Casimir bounds for Fe₈ as a doubly bridged double cubane

All 8 sites are Fe³⁺ (s = 5/2). H = Σ J Sᵢ·Sⱼ over 14 bonds (model values, cm⁻¹):
J = 50 on 3–6, 4–5
J = 10 on 1–2, 1–3, 1–4, 2–3, 2–4, 3–4, 5–6, 5–7, 5–8, 6–7, 6–8, 7–8
Bound E₀, the lowest of its 1,679,616 energies, by splitting H into solvable pieces.

Bounds are rounded outwards (lower ones down, upper ones up). Gaps, the slack and its shares come from the printed numbers.

If H is a sum of pieces, E₀ is at least the sum of their lowest eigenvalues. S(A) sums the spins on the sites A, so S(A)² = Σ s(s+1) + 2Σ Sᵢ·Sⱼ. Two such spins of sizes a and b, coupled to c (written a ⊗ b → c), have S(A)·S(B) = [c(c+1) − a(a+1) − b(b+1)]/2. Images are under the 16 symmetries generated by (7 8), (3 4)(5 6), (1 2) and (1 7)(2 8)(3 5)(4 6).

Minimizing each bond, E₀ ≥ −12×10×(5/2)×(5/2 + 1) − 2×50×(5/2)×(5/2 + 1) = −1925. That would need S₃·S(1,2,4,6) = −4×8.75 = −35, below its minimum −27.5.

A star is a site with some of its neighbours. A linear program shares the couplings among stars:
  10 S₃·S(1,6) ≥ −10×(5/2)×(5 + 1) = −150 [8 images]
  5 S₃·S(4,6) ≥ −5×(5/2)×(5 + 1) = −75; likewise S₄·S(3,5), S₅·S(4,6) and S₆·S(3,5)
  10 S₁·S₂ ≥ −10×(5/2)×(5/2 + 1) = −87.5; likewise S₇·S₈
Pairs in several pieces get their full J: 2×5 = 10 on 3–4; 4×10 + 2×5 = 50 on 3–6 (and pairs equivalent by symmetry). So E₀ ≥ −8×150 − 4×75 − 2×87.5 = −1675. No weights do better: ⟨Sᵢ·Sⱼ⟩ = −8.75 on 1–2, 3–6, 4–5, 7–8; −6.25 on 1–3, 1–4, 2–3, 2–4, 3–4, 5–6, 5–7, 5–8, 6–7, 6–8 obeys all such inequalities at this energy. But it makes S(1,2,3,4)² = 35 + 2×(−8.75 − 5×6.25) = −45, below its minimum 0.

Adding triangles and tetrahedra:
  5 S(1,2,3,4)² ≥ 0; likewise S(5,6,7,8)²
  50 S₃·S₆ ≥ −50×(5/2)×(5/2 + 1) = −437.5; likewise S₄·S₅
Subtract the squares' s(s+1) terms, 40×8.75 = 350. So E₀ ≥ −2×437.5 − 350 = −1225. Bicliques such as S(1,2)·S(3,4) gain nothing.

S(A)², S(B)² and S(A)·S(B) commute, so mixed pieces are solvable too, bonded or not:
  5 S₃·S(1,2,4,6) + 1.25 S(1,2,4,6)² is least at 5/2 ⊗ 5 → 5/2: 5×(−15) + 1.25×30 = −37.5 [4 images]
  −2.5 S₃·S(5,7,8) + 1.25 S(5,7,8)² is least at 5/2 ⊗ 5/2 → 5: −2.5×6.25 + 1.25×8.75 = −4.6875 [4 images]
  40 S₃·S₆ ≥ −40×(5/2)×(5/2 + 1) = −350; likewise S₄·S₅
Pairs in several pieces get their full J: 4×2.5 = 10 on 1–2; 5 + 2×2.5 = 10 on 1–3; 2.5 − 2.5 = 0 on 1–5; 2×5 = 10 on 3–4; 2×2.5 − 2×2.5 = 0 on 3–5; 40 + 2×5 = 50 on 3–6 (and pairs equivalent by symmetry). Subtract the squares' s(s+1) terms, 35×8.75 = 306.25. So E₀ ≥ −4×37.5 − 4×4.6875 − 2×350 − 306.25 = −1175.

Any state's mean energy bounds E₀ from above. A collinear state with 2, 3, 5, 7 down frustrates 1–4, 2–3, 5–7, 6–8 and gives −2×312.5 − 8×62.5 + 4×62.5 = −875. In a coupled state Sᵢ acts as gᵢS(A) (projection theorem), with g = 1 at first. Joining A to B adds the energy K times the product S(A)·S(B), where K = Σ J gᵢgⱼ over the bonds between them:
  Align S(3,5) to 5: g = 1/2.
  Align S(4,6) to 5: g = 1/2.
  S₇ with S₈, 5/2 ⊗ 5/2 → 0: product (0 − 8.75 − 8.75)/2 = −8.75, K = 10, energy −87.5.
  S₁ with S₂, 5/2 ⊗ 5/2 → 0: product (0 − 8.75 − 8.75)/2 = −8.75, K = 10, energy −87.5.
  S(3,5) with S(4,6), 5 ⊗ 5 → 0: product (0 − 30 − 30)/2 = −30, K = 2×10×(1/2)×(1/2) + 2×50×(1/2)×(1/2) = 30, energy −900.
So E₀ ≤ −2×87.5 − 900 = −1075, with S = 0.

method | certified E₀ | relative gap to −1122.0
14 bonds | ≥ −1925.0 | 72%
+ 60 stars | ≥ −1675.0 | 49%
+ 10 triangles and tetrahedra | ≥ −1225.0 | 9.2%
+ 7 bicliques | ≥ −1225.0 | 9.2%
10 pieces as above | ≥ −1175.0 | 4.7%
SDP, ⟨O†O⟩ ≥ 0 for O linear in the spins (7 moments, <0.1 s) | ≥ −1225.1 | 9.2%
SDP, O quadratic (67 moments, <0.1 s) | ≥ −1124.9 | 0.26%
collinear | ≤ −875.0 | 22%
coupled | ≤ −1075.0 | 4.2%
matrix-product state (6 multiplets kept, S = 0, 0.8 s) | ≤ −1122.0 | 0

Uncertified ⟨Sᵢ·Sⱼ⟩, averaged over images, in the matrix-product state (coupled state in brackets): −8.75 (−8.75) on 1–2, 0.00 (0.00) on 1–3, −5.57 (−7.50) on 3–4, −8.36 (−7.50) on 3–6. The last split's slack, −1122 + 1175 = 53, divides among its pieces by how far their means in that state (from unrounded correlations) exceed their minima:
piece | mean | minimum | share with images
40 S₃·S₆ | −334.3 | −350 | 59%
5 S₃·S(1,2,4,6) + 1.25 S(1,2,4,6)² | −34.8 | −37.5 | 20%
−2.5 S₃·S(5,7,8) + 1.25 S(5,7,8)² | −2.0 | −4.6875 | 20%
Rounding makes the shares total 99%.